Order of two Bloch levels at Γ in a tetragonal lattice with space group P4bm

A particle in the infinite continuum has H = −∇² + V, with

V = −0.4 C₁ − 0.5 C₂ − 0.3 C₃
C₁ = cos z
C₂ = sin z
C₃ = sin 2x sin y cos z − sin x sin 2y cos z

The coordinates are the phases bᵢ·r of the cell's reciprocal basis, so ∇² = ∂x² + ∂y² + 0.75∂z², with energies in units of ħ²b₁²/2m. Reciprocal vectors G = (h, j, l) have integer entries, and |G|² = h² + j² + 0.75l².

At Bloch vector k = (0, 0, 0), sector A is even under (x, y, z) → (−y + π, −x + π, z), and odd under (−x + π, y + π, z). Sector B is odd under (−y + π, −x + π, z) and (−x + π, y + π, z). Bound their lowest levels, E_A and E_B, and Δ = E_B − E_A.

Bounds are rounded outwards (lower ones down, upper ones up). Percentages and bounds on Δ come from the printed numbers.

Term by term V ≥ −(0.4×1 + 0.5×1 + 0.3×2) = −1.5, and subdividing the cell proves V ≥ v = −0.997.

Sector A has symmetrized waves of kinetic energy 1, 1.75, 1.75, …, of which eleven are needed.

function | kinetic energy t | mean square
f₁ = cos x − cos y | 1 | 1
f₂ = cos x cos z − cos y cos z | 1.75 | 1/2
f₃ = cos x sin z − cos y sin z | 1.75 | 1/2
f₄ = sin x sin y cos z | 2.75 | 1/8
f₅ = cos x cos 2z − cos y cos 2z | 4 | 1/2
f₆ = cos x sin 2z − cos y sin 2z | 4 | 1/2
f₇ = sin x sin y sin 2z | 5 | 1/8
f₈ = sin 2x sin 2y cos z | 8.75 | 1/8
f₉ = sin 3x sin y cos z + sin x sin 3y cos z | 10.75 | 1/4
f₁₀ = sin 2x sin 2y sin 2z | 11 | 1/8
f₁₁ = sin 3x sin y sin 2z + sin x sin 3y sin 2z | 13 | 1/4

C₁f₁ = f₂
C₂f₁ = f₃
C₃f₁ = f₄ − f₈ + (1/2) f₉
Vf₁ = −0.4 f₂ − 0.5 f₃ − 0.3 f₄ + 0.3 f₈ − 0.15 f₉
C₁f₃ = (1/2) f₆
C₂f₃ = (1/2) f₁ − (1/2) f₅
C₃f₃ = (1/2) f₇ − (1/2) f₁₀ + (1/4) f₁₁
Vf₃ = −0.25 f₁ + 0.25 f₅ − 0.2 f₆ − 0.15 f₇ + 0.15 f₁₀ − 0.075 f₁₁

So f₁ has energy θ = 1, and squared couplings (after normalization) w₂ = 0.4²/2 = 0.08, w₃ = 0.5²/2 = 0.125, w₄ = 0.3²/8 = 0.01125, w₈ = 0.3²/8 = 0.01125 and w₉ = 0.15²/4 = 0.005625. Orthogonal to f₁ and f₃, H ≥ t + v ≥ 1.75 − 0.997 = 0.753. So E = 0.527 is a lower bound if the Schur complement of H − E on f₁ and f₃ is nonnegative. Each other function lowers that by at most the product of its couplings over t + v − E, which leaves [[a, b], [b, c]], with
a = 0.473 − 0.08/0.226 − 0.01125/1.226 − 0.01125/7.226 − 0.005625/9.226 ≥ 0.1076
c = 0.6115 − 0.05125/2.476 − 0.0028125/3.476 − 0.0028125/9.476 − (9/6400)/11.476 ≥ 0.5895
b = −0.25
As a > 0 and ac ≥ b², E_A ≥ 0.527. From above, f₁ + u f₃ has energy (1 − 0.5 u + 0.875 u²)/(1 + 0.5 u²), and u = 0.56 gives E_A ≤ 0.860.

Sector B starts at t = 1, 1.75, 1.75, …, of which seven are needed.

function | t | mean square
g₁ = cos x + cos y | 1 | 1
g₂ = cos x cos z + cos y cos z | 1.75 | 1/2
g₃ = cos x sin z + cos y sin z | 1.75 | 1/2
g₄ = cos x cos 2z + cos y cos 2z | 4 | 1/2
g₅ = cos x sin 2z + cos y sin 2z | 4 | 1/2
g₆ = sin 3x sin y cos z − sin x sin 3y cos z | 10.75 | 1/4
g₇ = sin 3x sin y sin 2z − sin x sin 3y sin 2z | 13 | 1/4

C₁g₁ = g₂
C₂g₁ = g₃
C₃g₁ = (1/2) g₆
Vg₁ = −0.4 g₂ − 0.5 g₃ − 0.15 g₆
C₁g₃ = (1/2) g₅
C₂g₃ = (1/2) g₁ − (1/2) g₄
C₃g₃ = (1/4) g₇
Vg₃ = −0.25 g₁ + 0.25 g₄ − 0.2 g₅ − 0.075 g₇

Here θ = 1, and w₂ = 0.4²/2 = 0.08, w₃ = 0.5²/2 = 0.125 and w₆ = 0.15²/4 = 0.005625. Keeping g₁ and g₃, with E = 0.531 below 1.75 − 0.997:
a = 0.469 − 0.08/0.222 − 0.005625/9.222 ≥ 0.108
c = 0.6095 − 0.05125/2.472 − (9/6400)/11.472 ≥ 0.5886
b = −0.25
As a > 0 and ac ≥ b², E_B ≥ 0.531. From above, g₁ + u g₃ has energy (1 − 0.5 u + 0.875 u²)/(1 + 0.5 u²), and u = 0.56 gives E_B ≤ 0.860.

So far −0.329 ≤ Δ ≤ 0.333, which leaves the order open. Now let P project on a sector's n functions of least kinetic energy, listed above or not. Ritz's upper bound ignores the rest. Schur's lower bound keeps the couplings to them, but lowers V to −0.997 among them. Aronszajn's lowers W = V + 0.997 ≥ 0 to WP(PWP)⁻¹PW, and also bounds the second level, which Temple's inequality needs.

sector | n | Ritz (upper) | Schur | Aronszajn | Temple | (upper − best lower)/splitting | time
A | 1 | 1.00 | 0.40 | 0.52 | no bound | 5832% | 5 ms
A | 3 | 0.788 | 0.763 | 0.764 | 0.575 | 292% | 4 ms
A | 8 | 0.7750 | 0.7720 | 0.7720 | 0.7532 | 36% | 4 ms
A | 18 | 0.7743 | 0.7722 | 0.7722 | 0.7562 | 26% | 5 ms
A | 41 | 0.7723930 | 0.7723898 | 0.7723898 | 0.7723423 | 0.039% | 8 ms
A | 94 | 0.77239009 | 0.77239003 | 0.77239003 | 0.77238860 | 0.00073% | 22 ms
B | 1 | 1.00 | 0.40 | 0.52 | no bound | 5832% | 4 ms
B | 3 | 0.7872 | 0.7778 | 0.7783 | 0.7600 | 108% | 3 ms
B | 8 | 0.78121 | 0.78057 | 0.78057 | 0.77510 | 7.8% | 4 ms
B | 18 | 0.780673 | 0.780615 | 0.780616 | 0.779977 | 0.69% | 4 ms
B | 40 | 0.78062007 | 0.78062002 | 0.78062002 | 0.78061891 | 0.00061% | 8 ms

Hence 0.00822993 ≤ Δ ≤ 0.00823004, and A is lower. Among all the levels at this k (uncertified), E_A is band 3 and E_B is band 6.

First-order perturbation theory gives Δ = 0, missing the splitting. Second order gives 1 − 0.205/0.75 − 0.01125/1.75 − 0.01125/7.75 − 0.005625/9.75 ≈ 0.71821 for A, which is provably too low, by about 658% of |Δ|. For B it gives 1 − 0.205/0.75 − 0.005625/9.75 ≈ 0.72609, which is provably too low, by about 663% of |Δ|.

Against E_A ≈ 0.772390, at n = 8 the Ritz value, 0.774997, is 0.002607 too high and the Schur bound, 0.772032, is 0.000358 too low. The omitted part of the state has mean kinetic energy 7.7 and mean potential −0.24 (uncertified), where the bound assumes −0.997. Giving every omitted function the least of their kinetic energies, 5, makes the Schur bound 0.769066, which multiplies its error by 9.3. Using the floor −1.5 instead makes the Schur bound 0.771727, which multiplies its error by 1.9.